Temple and Schur bounds for Fe₄ as a sulfide-bridged cubane

All 4 sites are Fe³⁺ (s = 5/2). H = Σ J Sᵢ·Sⱼ over 6 bonds (model values, cm⁻¹):
J = 250 on 1–4
J = 230 on 1–2
J = 200 on 1–3, 2–3, 2–4
J = 150 on 3–4
Bound E(S), the lowest energy of total spin S, and find the ground state's spin.

Bounds are rounded outwards (lower ones down, upper ones up), and the squared elements w and the terms of Schur's sum are rounded up. Errors and differences come from the printed numbers.

With S(…) summing spins, H is H₀ = 230 S₁·S₂ + 150 S₃·S₄ + 200 S(1,2)·S(3,4) plus V = 50 S₁·S₄. If S(1,2) and S(3,4) have spins a and b, H₀ has Kambe's levels ε = 15 a(a+1) − 25 b(b+1) + 100 S(S+1) − 3325. Also 50 S₁·S₄ ≥ −50×(5/2)×(5/2 + 1) = −437.5.

By Weyl, a sector's nth level is at least its nth ε − 437.5; ρ is this bound for n = 2. Its first Kambe state has ⟨H⟩ = η ≥ E, where each bond of V adds J × projection factors × the dot product of the groups it joins. V's squared elements w to other states follow from 6j symbols, and only nonzero ones are listed. Temple gives E ≥ η − Σw/(ρ − η) if η < ρ. The Schur complement gives E ≥ L if L < ρ and Σ w/(ε − 437.5 − L) ≤ η − L.

S = 0, 6 multiplets: (a, b) = (5, 5) at ε = −3625, (4, 4) at −3525, (3, 3) at −3445, (2, 2) at −3385, …
  η = −3625 + 50×(1/2)×(1/2)×(−30) = −4000, and ρ = −3962.5.
  To (4, 4) at −3525: w = 50²×275/144 < 4775
  Temple: E ≥ −4000 − 4775/37.5 ≥ −4127.4, worse than Weyl's −4062.5.
  Schur: L = −4052.9 works, as 4775/90.4 ≤ 52.83 ≤ 52.9.

S = 1, 15 multiplets: (a, b) = (4, 5) at ε = −3575, (3, 4) at −3445, (5, 5) at −3425, (2, 3) at −3335, …
  η = −3575 + 50×(1/2)×(1/2)×(−24) = −3875, and ρ = −3882.5.
  To (3, 4) at −3445: w = 50²×275/81 < 8487.7
  To (5, 5) at −3425: w = 50²×3/8 = 937.5
  To (4, 4) at −3325: w = 50²×11/36 < 763.89
  To (5, 4) at −3175: w = 50²×1/1296 < 1.9291
  Temple fails, as η ≥ ρ.
  Schur: L = −3976.8 works, as 8487.7/94.3 + 937.5/114.3 + 763.89/214.3 + 1.9291/364.3 ≤ 90.008 + 8.203 + 3.565 + 0.006 = 101.782 ≤ 101.8.

Diagonalization certifies −4023.272 ≤ E(0) ≤ −4023.271. Errors from that upper end, relative to η − E ≈ −4000 + 4023.271 = 23.271, with Schur and Ritz keeping the lowest Kambe states exactly:
  Weyl: ≥ −4062.5 (169%)
  Temple: ≥ −4127.4 (447%)
  1 state: ≥ −4052.9 (127%), ≤ −4000 (100%)
  2 states: ≥ −4031.8 (37%), ≤ −4019.5 (16%)
  3 states: ≥ −4024.7 (6.1%), ≤ −4022.67 (2.6%)
  5 states: ≥ −4023.316 (0.19%), ≤ −4023.256 (0.064%)
Second-order perturbation theory, −4000 − 4775/100 ≈ −4047.8, is too low by 105% of η − E.

For other spins Weyl gives E(2) ≥ −3732.5 from (3, 5), E(3) ≥ −3222.5 from (2, 5), E(4) ≥ −2482.5 from (1, 5), and no less for the rest. So S = 0 is lowest, by between −3976.8 + 4023.271 = 46.471 and −3875 + 4023.272 = 148.272 cm⁻¹.